Casimir inequalities for a spin-(1, ½) Heisenberg strip with two sites, one hexagon and two heptagons per cell

Each cell n ∈ ℤ has spins aₙ and bₙ of lengths 1 and ½ (ħ = 1), and

H = Σₙ [aₙ·bₙ₊₁ + bₙ·aₙ₊₂ + aₙ·aₙ₊₂].

Bound the ground-state energy per cell, e, in exact rationals by adding angular momenta.

Bounds are rounded outwards (lower ones down, upper ones up), but a fraction's decimal after ≈ is rounded to the nearest. The gap and percentages come from the printed bounds, and the one after “at most” is rounded up.

Averaged over n, let x = ⟨aₙ·bₙ₊₁ + bₙ·aₙ₊₂⟩/2 and y = ⟨aₙ·aₙ₊₂⟩, so that e = 2x + y. A block here is two groups of spins, with one coupling inside each and one between them. The pairs in a group of total length A add up to [A(A + 1) − Σs(s + 1)]/2, and groups of lengths A ≥ B have a scalar product in [−B(A + 1), AB]. A block's lowest level, averaged over its images under the lattice's symmetries, is a linear inequality on the means, and a linear program combines these.

Single bonds give x ≥ −1 and y ≥ −2, so e ≥ −2 − 2 = −4.

Blocks of three spins:
- b₂·(a₁ + a₄) ≥ −½×(2 + 1), so x ≥ −3/4 (the last optimum had −1).
- a₃·(a₁ + a₅) ≥ −1×(2 + 1), so y ≥ −3/2 (was −2).
Then e = 2x + y ≥ −3/2 − 3/2 = −3. An optimal point is x = −3/4, y = −3/2.

Blocks of four spins:
- a₃·(a₁ + b₁ + a₅) ≥ −1×(5/2 + 1), so x + 2y ≥ −7/2 (was −15/4).
Then e = (3/2)x + (1/2)(x + 2y) ≥ −9/8 − 7/4 = −23/8 = −2.875. An optimal point is x = −3/4, y = −11/8.

Blocks of five spins:
- a₃·(a₁ + b₁ + b₄ + a₅) ≥ −1×(3 + 1), so x + y ≥ −2 (was −17/8).
Then e = x + (x + y) ≥ −3/4 − 2 = −11/4 = −2.75. An optimal point is x = −3/4, y = −5/4. Such blocks of six gain nothing in x and y alone.

All two-group blocks of up to six among nine consecutive spins (ordered a₁, b₁, a₂, …), with 12 unknowns, give e ≥ −2.6117 from 11 inequalities, a separate certificate that is not printed.

From above, take products of blocks in which two groups at full length are coupled to their least total spin. The projection theorem gives the moments, and a bond between blocks has their product. Periods of 1, 2, 3 and 4 cells were searched.
- Single spins, repeated every four cells: point a₁, b₁, a₂, b₄ up and b₂, a₃, b₃, a₄ down. Then x = (−6×1/2 + 2×1/2)/8 = −1/4 and y = −1, so e ≤ −3/2 = −1.5.
- Pairs, repeated every four cells: couple a₄ with b₂ to total spin ½, pointing down, so that ⟨b₂·a₄⟩ = −1, ⟨aᶻ₄⟩ = −2/3 and ⟨bᶻ₂⟩ = 1/6; likewise a₆ with b₄, pointing up; point a₁, b₁ up and a₃, b₃ down. Then x = (2×1/6 − 2×1/3 − 2×1/2 − 2×1)/8 = −5/12 and y = (−2×1 − 2×4/9)/4 = −13/18, so e ≤ −14/9 ≈ −1.5556.
- Up to five spins, repeated every four cells: couple a₁ + b₁ + b₄ (spin 2) with a₃ to total spin 1, pointing up, so that, for example, ⟨a₁·a₃⟩ = −3/2, ⟨b₁·a₃⟩ = −3/4, ⟨aᶻ₁⟩ = 3/4, ⟨bᶻ₁⟩ = 3/8 and ⟨aᶻ₃⟩ = −1/2; couple a₂ + b₂ (spin 3/2) with b₃ + a₄ (spin 3/2) to a singlet, so that, for example, ⟨a₂·a₄⟩ = −5/3, ⟨b₂·b₃⟩ = −5/12 and ⟨a₂·b₃⟩ = −5/6. Then x = (4×0 − 2×5/6 − 2×3/4)/8 = −19/48 and y = (−3/2 − 5/3 − 3/8 + 0)/4 = −85/96, so e ≤ −161/96 ≈ −1.6771.

Numerically, weighted clusters of 10 spins certify e ≥ −2.611 (0.5 s for the best cluster tried), and a matrix-product state of bond dimension 32 certifies e ≤ −2.288 (2 s). The gap between the rational bounds −2.6117 (from all two-group blocks) and −161/96 is 0.935, about 41% of |e| ≈ 2.288. By the numerical bounds, the rational lower bound's own error is at most 35% of that gap.

The matrix-product state has x = −0.5936 and y = −1.1015 (uncertified). Its excess over −11/4, which includes its own error, is the sum of each inequality's slack times its multiplier:

inequality | slack | multiplier | product
x ≥ −3/4 | 0.1564 | 1 | 0.1564
x + y ≥ −2 | 0.3049 | 1 | 0.3049

These products, from the rounded means, add up to 0.4613.

With coupling J on the y bonds, e = 2x + Jy. Leaving out the uncoupled pairs, the inequalities above give:

J | optimal x, y | e ≥
0 to 2 | −3/4, −5/4 | −3/2 − (5/4)J
2 to 4 | −1/2, −3/2 | −1 − (3/2)J